Bounds on the addition energy of a seven-site cluster with 16 bonds in the Hubbard model

The seven sites have one orbital each, and the 16 bonds are 1–2–…–7, 1–3, 1–6, 1–7, 2–6, 2–7, 3–5, 3–7, 4–6, 4–7 and 5–7. The Hamiltonian is H = −t Σ hᵢⱼ + Σ εᵢnᵢ + U Σ nᵢ↑nᵢ↓, where hᵢⱼ = Σσ (c†ᵢσ cⱼσ + h.c.) hops along a bond. Here t = −1 and U = 3, so energies are in units of |t|. The site energy εᵢ is −3 on site 7, and 0 elsewhere.

E(N) is the lowest energy of this finite lattice model with N electrons and any spin. We bound Δ = E(10) + E(8) − 2E(9).

Bounds are rounded outwards (lower ones down, upper ones up). Differences and percentages come from the printed numbers.

The one-electron levels are −3.8523, −2.3483, −1 (twice), 0, 1 and 4.2006, so nine free electrons leave an open shell, with one in the orbital at 0. Site by site, the frontier orbital is (0, 0, 0.71, 0, 0, −0.71, 0) at 0.

energy | N = 8 | N = 9 | N = 10 | second difference
free electrons | −16.4012 | −16.4012 | −16.4012 | 0.0000
least interaction energy | 3 | 6 | 9 | 0
best determinant found (upper bounds) | −8.964 | −7.927 | −5.433 | 1.457
Lanczos vector (upper bounds) | −9.654 | −8.450 | −5.912 | 1.334

The Lanczos vectors have spins 0, 1/2 and 0. To prove Δ > 0, lower bounds on E(8) and E(10) must add up to more than 2×(−8.450) = −16.900. For each N we minimize ⟨H⟩ over moments for which ⟨A†B⟩ is a positive semidefinite matrix and ⟨A†(Σnᵢ − N)⟩ = 0, averaging over the 16 permutations of the sites that preserve H, and verify the dual solution in interval arithmetic. For N = 9 every multiplet has a member with total Sᶻ = ½, so that is fixed too. At odd N, operators that lead to an impossible sector are set to annihilate the state. Rung 0 draws A and B from 1, cᵢσ, nᵢ, nᵢ↑nᵢ↓, cᵢ↑cᵢ↓ and the spins Sᵢ, and each later rung adds a family, all together with adjoints, spin-rotated images and i ↔ j.

rung | added | most moments | seconds | E(8) ≥ | E(9) ≥ | E(10) ≥ | Δ ≥ | Δ ≤
0 | – | 78 | 0.1 | −12.746 | −10.402 | −7.402 | −3.248 | 5.238
1 | nᵢ↓cᵢ↑ on the 7 sites | 108 | 0.1 | −10.694 | −8.708 | −6.237 | −0.031 | 1.850
2 | Sᶻᵢcⱼ↑ + S⁻ᵢcⱼ↓ on the 16 bonds | 305 | 0.4 | −10.004 | −8.509 | −5.973 | 0.923 | 1.452
3 | Sᶻᵢcₖ↑ + S⁻ᵢcₖ↓ on the 5 pairs i, k two bonds apart | 383 | 0.8 | −9.785 | −8.481 | −5.932 | 1.183 | 1.396
4 | c†ᵢσ cⱼσ′ and cᵢσ cⱼσ′ on the 16 bonds | 513 | 1.4 | −9.767 | −8.465 | −5.922 | 1.211 | 1.364
5 | nᵢcⱼ↑ on the 16 bonds | 736 | 2.3 | −9.747 | −8.460 | −5.918 | 1.235 | 1.354
6 | c†ⱼ↓cᵢ↑cᵢ↓ on the 16 bonds | 1025 | 4.5 | −9.685 | −8.453 | −5.914 | 1.301 | 1.340

Rung 2 is the first to prove Δ > 0. By the last, nine electrons are favoured over both 8 and 10 for every chemical potential between −8.450 + 9.685 = 1.235 and −5.914 + 8.450 = 2.536. Rung 2 shows that the determinants' 1.457 is too high. The last brackets on the three energies are 0.031, 0.003 and 0.002 wide, which makes that on Δ 0.039 wide, or 2.9% of the trial states' |Δ|.

Rung 6 gives these bounds when it is told less about the sector.

rung 6 with | E(8) ≥ | E(9) ≥ | E(10) ≥ | Δ ≥ | Δ ≤
no condition on Sᶻ | −9.685 | −8.457 | −5.914 | 1.301 | 1.348
only ⟨Σnᵢ⟩ = N | −9.686 | −8.457 | −5.914 | 1.300 | 1.348

These are some of the last rung's uncertified moments, with the symmetry-averaged trial states' in brackets.

moment | N = 8 | N = 9 | N = 10
⟨n₁⟩ | 1.161 (1.192) | 1.230 (1.229) | 1.249 (1.249)
⟨n₃⟩ | 0.811 (0.750) | 1.161 (1.161) | 1.613 (1.614)
⟨n₇⟩ | 1.734 (1.733) | 1.760 (1.760) | 1.776 (1.776)
Σ⟨nᵢ↑nᵢ↓⟩ | 1.886 (1.961) | 2.481 (2.482) | 3.356 (3.357)

Around other electron numbers, rung 6 gives:

N | E(N) ≥ | E(N) ≤ | Δ ≥ | trial Δ | Δ ≤
5 | −10.384 | −10.372 | – | – | –
6 | −11.142 | −11.139 | 1.410 | 1.481 | 1.487
7 | −10.484 | −10.425 | 0.023 | 0.057 | 0.175
8 | −9.685 | −9.654 | 0.371 | 0.433 | 0.495
9 | −8.453 | −8.450 | 1.301 | 1.334 | 1.340
10 | −5.914 | −5.912 | 0.635 | 0.639 | 0.643
11 | −2.736 | −2.735 | 0.501 | 0.504 | 0.506
12 | 0.945 | 0.946 | – | – | –